The third electron miniband of a nonpolar ZnO/MgZnO superlattice with eight layers in 11.9 nm

At zero in-plane momentum, an electron's envelope u(z) has H = −(d/dz) p (d/dz) + V, with p = (38.1/m) meV nm² for a relative mass m. These model layers repeat without end:

layer | material | d (nm) | V (meV) | m
1 | Mg0.3Zn0.7O | 0.5 | 420 | 0.3
2 | ZnO | 2 | 0 | 0.24
3 | Mg0.1Zn0.9O | 1.5 | 140 | 0.26
4 | Mg0.3Zn0.7O | 1.2 | 420 | 0.3
5 | ZnO | 2 | 0 | 0.24
6 | Mg0.1Zn0.9O | 1.2 | 140 | 0.26
7 | Mg0.3Zn0.7O | 1 | 420 | 0.3
8 | ZnO | 2.5 | 0 | 0.24

Enclose miniband 3 for all Bloch vectors, in meV.

All bounds are rounded outwards (lower ones down, upper ones up). Widths, gaps and percentages come from the printed bounds.

A free (Neumann) cut lets u jump, so it can only lower the levels. A hard (Dirichlet) one forces u = 0, and can only raise them. Neither leaves any dependence on the Bloch vector. Cutting all eight interfaces leaves boxes with levels V + p(jπ/d)², from j = 0 if free and j = 1 if hard. Here p ≈ 127, 159, 146.5, 127, 159, 146.5, 127, 159 and pπ²/d² ≈ 5014, 392, 643, 870, 392, 1004, 1253, 251. Rounded outwards, the free levels start 0, 0, 0, 140 and the hard ones 251, 392, 392, 783.

Cutting through the middles of layers 1, 4 and 7 leaves three wells.

between layers | lowest free levels ≥ | lowest hard levels ≤
1 and 4 | 76.4, 271.0 | 129.7, 401.6
4 and 7 | 94.3, 296.8 | 118.1, 412.8
7 and 1 | 67.3, 309.6 | 145.4, 584.8

Sorted, these put miniband 3 in [94.3, 145.4] and miniband 4 above 271.0, which proves a gap between them.

Each level is certified by a count. A layer's solution with end values u and w gives ⟨H − E⟩ = a(u² + w²) − 2buw, where q = √(|E − V|/p), a = pq cot qd and b = pq/sin qd (hyperbolic if E < V). Adding these forms gives an exact Schur complement, a cyclic matrix in which neighbouring interfaces couple by −b (the last by +b if u is antiperiodic). So the levels below E number Σ ⌊qd/π⌋, over layers with E > V, plus that matrix's negative pivots (Wittrick–Williams).

By Floquet theory the bottom of miniband 3 is the third periodic level. At E = 126.8, with p and q unrounded in the later columns:

layer | E − V | q | qd | a | b
1 | −293.2 | 1.5194 | 0.760 | 301.084 | 231.117
2 | 126.8 | 0.8937 | 1.787 | −31.228 | 145.275
3 | −13.2 | 0.3001 | 0.450 | 104.205 | 94.469
4 | −293.2 | 1.5194 | 1.823 | 203.302 | 63.993
5 | 126.8 | 0.8937 | 1.787 | −31.228 | 145.275
6 | −13.2 | 0.3001 | 0.360 | 127.350 | 119.515
7 | −293.2 | 1.5194 | 1.519 | 212.379 | 88.705
8 | 126.8 | 0.8937 | 2.234 | −110.913 | 180.086

From the interface before layer 1, the diagonal is 190.171, 269.856, 72.977, 307.507, 172.074, 96.122, 339.729, 101.466 and the corner entry −180.086. These rounded entries have pivots 190, −11.0, 1988, 303, 159, −37.0, 726, 0.28, of the same signs as the exact ones, so the count is 0 + 2 = 2 and the bottom is above 126.8.

The top of miniband 3 is the third antiperiodic level. At E = 130.4:

layer | E − V | q | qd | a | b
1 | −289.6 | 1.5101 | 0.755 | 300.527 | 231.381
2 | 130.4 | 0.9063 | 1.813 | −35.491 | 148.191
3 | −9.6 | 0.2560 | 0.384 | 102.446 | 95.333
4 | −289.6 | 1.5101 | 1.812 | 202.289 | 64.357
5 | 130.4 | 0.9063 | 1.813 | −35.491 | 148.191
6 | −9.6 | 0.2560 | 0.307 | 125.931 | 120.216
7 | −289.6 | 1.5101 | 1.510 | 211.455 | 89.072
8 | 130.4 | 0.9063 | 2.266 | −119.964 | 187.329

From the interface before layer 1, the diagonal is 180.563, 265.036, 66.955, 304.735, 166.798, 90.440, 337.386, 91.491 and the corner entry 187.329. These rounded entries have pivots 181, −31.5, 765, 293, 153, −53.4, 608, −0.47, of the same signs as the exact ones, so the count is 0 + 3 = 3 and the top is below 130.4.

Bisecting on the same count gives the levels for each choice of cut:

cut at | bottom ≥ | top ≤ | excess over the last row's width | time
every interface | 0 | 392 | 1.1×10⁴% | –
every barrier | 94.3 | 145.4 | 1339% | 0.6 s
middle of layer 1 only | 106.3 | 130.5 | 582% | 0.1 s on average
middle of layer 2 only | 106 | 252 | 4013% | –
middle of layer 3 only | 116.7 | 153.5 | 937% | –
middle of layer 4 only | 126.39 | 130.37 | 12% | –
middle of layer 5 only | 124 | 270 | 4013% | –
middle of layer 6 only | 126.0 | 144.7 | 427% | –
middle of layer 7 only | 120.6 | 136.6 | 351% | –
middle of layer 8 only | 112 | 286 | 4801% | –
no cut | 126.82 | 130.37 | – | 0.1 s

With no cut, the bottom is also at most 126.83 and the top at least 130.36, so the width lies in [3.53, 3.55]. Miniband 2 ends in [106.14, 106.15], so the gap below lies in [20.67, 20.69]. Miniband 4 starts in [288.05, 288.06], so the gap above lies in [157.68, 157.70].